Ten quantum particles joined as a tree with four leaves: bounds from springs

Ten distinguishable particles of mass 1, except that numbers 3 and 6 have mass 10, move in the three-dimensional continuum at zero total momentum. They are bonded along 1–2, 1–3, 2–5, 2–8, 3–4, 5–6, 6–7, 8–9, 8–10, and H = Σpᵢ²/2mᵢ + Σ_bonds v(r), with ħ = 1. Bound the ground-state energy E for v = −1/r and v = r.

Bounds are rounded outwards (lower ones down, upper ones up), and the constants in their formulas in the safe direction. Percentages come from the printed numbers.

If the kinetic energy is at least Σap², with each p conjugate to its bond, then E is at least the sum of the lowest levels e(a) of ap² + v. The naive split divides each particle's 1/2m equally among its bonds. Any springs kr²/2 on the bonds give a split that wastes nothing: if their ground state has ⟨r²⟩ = (3/2)D on a bond, then a = kD²/2 and p = Σₗ⟨rₗ·r⟩pₗ/⟨r²⟩ (optimized Hall–Post). In the tables D, a and e are rounded down in turn, and sums count each bond of a row. For k = 1 the normal modes' z = ω² solve (z − 1)²(10z³ − 32z² + 24z − 1)(10z⁴ − 92z³ + 256z² − 213z + 28) = 0, and are 0.0442, 0.161, 1, 1, 1.10, 1.16, 2.06, 3.22, 4.66, so Σω = ΣD ≈ 10.1.
bonds | naive a | D | a
1–2, 2–5 | 1/4 + 1/6 = 5/12 | 1.19053 | 0.70868
1–3, 5–6 | 1/4 + 1/40 = 11/40 | 0.90212 | 0.40691
2–8 | 1/6 + 1/6 = 1/3 | 1.19394 | 0.71274
3–4, 6–7 | 1/40 + 1/2 = 21/40 | 1.04720 | 0.54831
8–9, 8–10 | 1/6 + 1/2 = 2/3 | 1.32519 | 0.87806

For v = −1/r, scaling gives e(a) = −0.25/a. The best springs obey k ∝ 1/D^(3/2), solved by iteration (0.1 s) and rounded.
bond | naive e | e at k = 1 | tuned k | D | a | e
1–2 (×2) | −0.6000 | −0.3528 | 0.4 | 1.7831 | 0.6358 | −0.3933
1–3 (×2) | −0.9091 | −0.6144 | 1 | 0.9663 | 0.4668 | −0.5356
2–8 | −0.7500 | −0.3508 | 0.29 | 2.2152 | 0.7115 | −0.3514
3–4 (×2) | −0.4762 | −0.4560 | 0.62 | 1.3295 | 0.5479 | −0.4563
8–9 (×2) | −0.3750 | −0.2848 | 0.16 | 3.2602 | 0.8503 | −0.2941
Summing over bonds gives E ≥ −5.4706 (naive), −3.7668 (k = 1) and −3.7100 (tuned k). Parabolas α + 0.108 kr²/2 that touch v lie above it, so envelope theory gives Σα + (3/2)Σω ≤ −4.9479 + 10.0404 × √0.108, and E ≤ −1.6482. A Gaussian with variances sD has ⟨H⟩ ≤ 2.5101/s − 5.6221/√s, so E ≤ −3.1480 at s = 0.797. Write it as exp(−ρ²/4s). Any function of this hyperradius ρ sees at most −0.37187∇² − 28.392/ρ in 27 dimensions, the operator that reproduces those terms, so E ≤ −3.2066. On a tree, a product of two-body ground states has no cross terms, so E ≤ 5 e(1) + 4 e(11/20) ≤ −3.0681.
Thus −3.7100 ≤ E ≤ −3.2066. Relative to the best upper bound, the three splits fall short by 71%, 17% and 16%, and the envelope misses by 49%. Tuning the springs closes 10% of the gap left at k = 1.

For v = r, scaling gives e(a) ≥ 2.3381 a^(1/3). The best springs obey k ∝ 1/√D, solved by iteration (0.09 s) and rounded.
bond | naive e | e at k = 1 | tuned k | D | a | e
1–2 (×2) | 1.746 | 2.08455 | 0.85 | 1.27844 | 0.69462 | 2.07067
1–3 (×2) | 1.520 | 1.73259 | 1 | 0.91502 | 0.41863 | 1.74906
2–8 | 1.621 | 2.08852 | 0.84 | 1.30411 | 0.71429 | 2.09004
3–4 (×2) | 1.886 | 1.91369 | 0.91 | 1.09770 | 0.54825 | 1.91362
8–9 (×2) | 2.042 | 2.23891 | 0.78 | 1.49799 | 0.87514 | 2.23643
Summing over bonds gives E ≥ 16.009 (naive), 18.02800 (k = 1) and 18.02960 (tuned k). Parabolas α + 0.809 kr²/2 that touch v lie above it, so envelope theory gives Σα + (3/2)Σω ≤ 6.370 + 14.151 × √0.809, and E ≤ 19.099. A Gaussian with variances sD has ⟨H⟩ ≤ 3.5376/s + 15.734 √s, so E ≤ 18.082 at s = 0.587. Functions of its hyperradius see at most −0.52409∇² + 3.0562 ρ in 27 dimensions, so E ≤ 18.074. On a tree, a product of two-body ground states has no cross terms, so E ≤ 5 e(1) + 4 e(11/20) ≤ 19.354, as e(1) ≤ 2.33811.
Thus 18.02960 ≤ E ≤ 18.074. Relative to the best upper bound, the three splits fall short by 11%, 0.25% and 0.25%, and the envelope misses by 5.7%. Tuning the springs closes 3% of the gap left at k = 1.